Ground state of 3 logarithmic charges on the interval (−1, 1) beside 3 fixed charges

3 classical unit charges move on the interval (−1, 1), with the pair energy −ln|x − x′|. Each also has the energy U(x) = −ln|x + 1| − 3 ln|x| − 5 ln|x − 1|, from a charge 1 fixed at −1, a charge 3 fixed at 0 and a charge 5 fixed at 1. Find the lowest energy E₀, and how many charges lie on each side of 0.

Bounds, including the cost of any other n, are rounded outwards (lower ones down, upper ones up). Gaps come from the printed bounds.

With the order fixed, and the number n of charges left of 0, every term is convex, so the energy lies above its tangent plane and a stationary point is that sector's minimum. Following Stieltjes, let y = Π(x − x_i). The force on x_i from the other mobile charges is y″/(2y′), and must equal U′ = −1/(x + 1) − 3/x − 5/(x − 1). So (x³ − x)y″ + (18x² + 8x − 6)y′ vanishes at all 3 zeros of y, and is a multiple of y. The leading power fixes the factor as 60x + λ, with λ still free.

Moving 60xy to the left leaves a tridiagonal eigenvalue problem for λ:
1 ↦ −60x
x ↦ −42x² + 8x − 6
x² ↦ −22x³ + 16x² − 14x
x³ ↦ 24x³ − 24x²
The leading minors of λ minus this matrix, by the three-term recursion, are
λ
λ² − 8λ − 360
λ³ − 24λ² − 820λ + 5760
λ⁴ − 48λ³ − 772λ² + 29664λ + 51840

The last has 4 real roots. Each gives a y with a different n, as isolating its zeros in interval arithmetic shows, so every sector is covered. Σx and E use the unrounded zeros.
λ | Σx | zeros | n | E, at least
−25.365 | −2.244 | −0.932, −0.776, −0.536 | 3 | 3.696012
−1.682 | −1.167 | −0.912, −0.701, 0.446 | 2 | 5.2021
23.635 | −0.017 | −0.87, 0.307, 0.546 | 1 | 10.6854
51.412 | 1.246 | 0.222, 0.41, 0.614 | 0 | 20.4808
Each sector attains its E, so 3.696012 ≤ E₀ ≤ 3.696013, with n = 3. Any other n costs at least 1.5 more. For n = 3, y ≈ x³ + 2.244x² + 1.639x + 0.3876.

Cluster bounds, for comparison. Averaging over all subsets of m charges, E is 6/(m(m − 1)) times the mean energy of a subset in the weaker field tU, with t = (m − 1)/2. The same equation gives a subset's minimum. The last column is the gap per pair, relative to the unit coupling.
m | t | best positions | minimum | factor | lower bound | gap
2 | 1/2 | −0.916, −0.58 | 0.94239 | 3 | 2.827 | 29%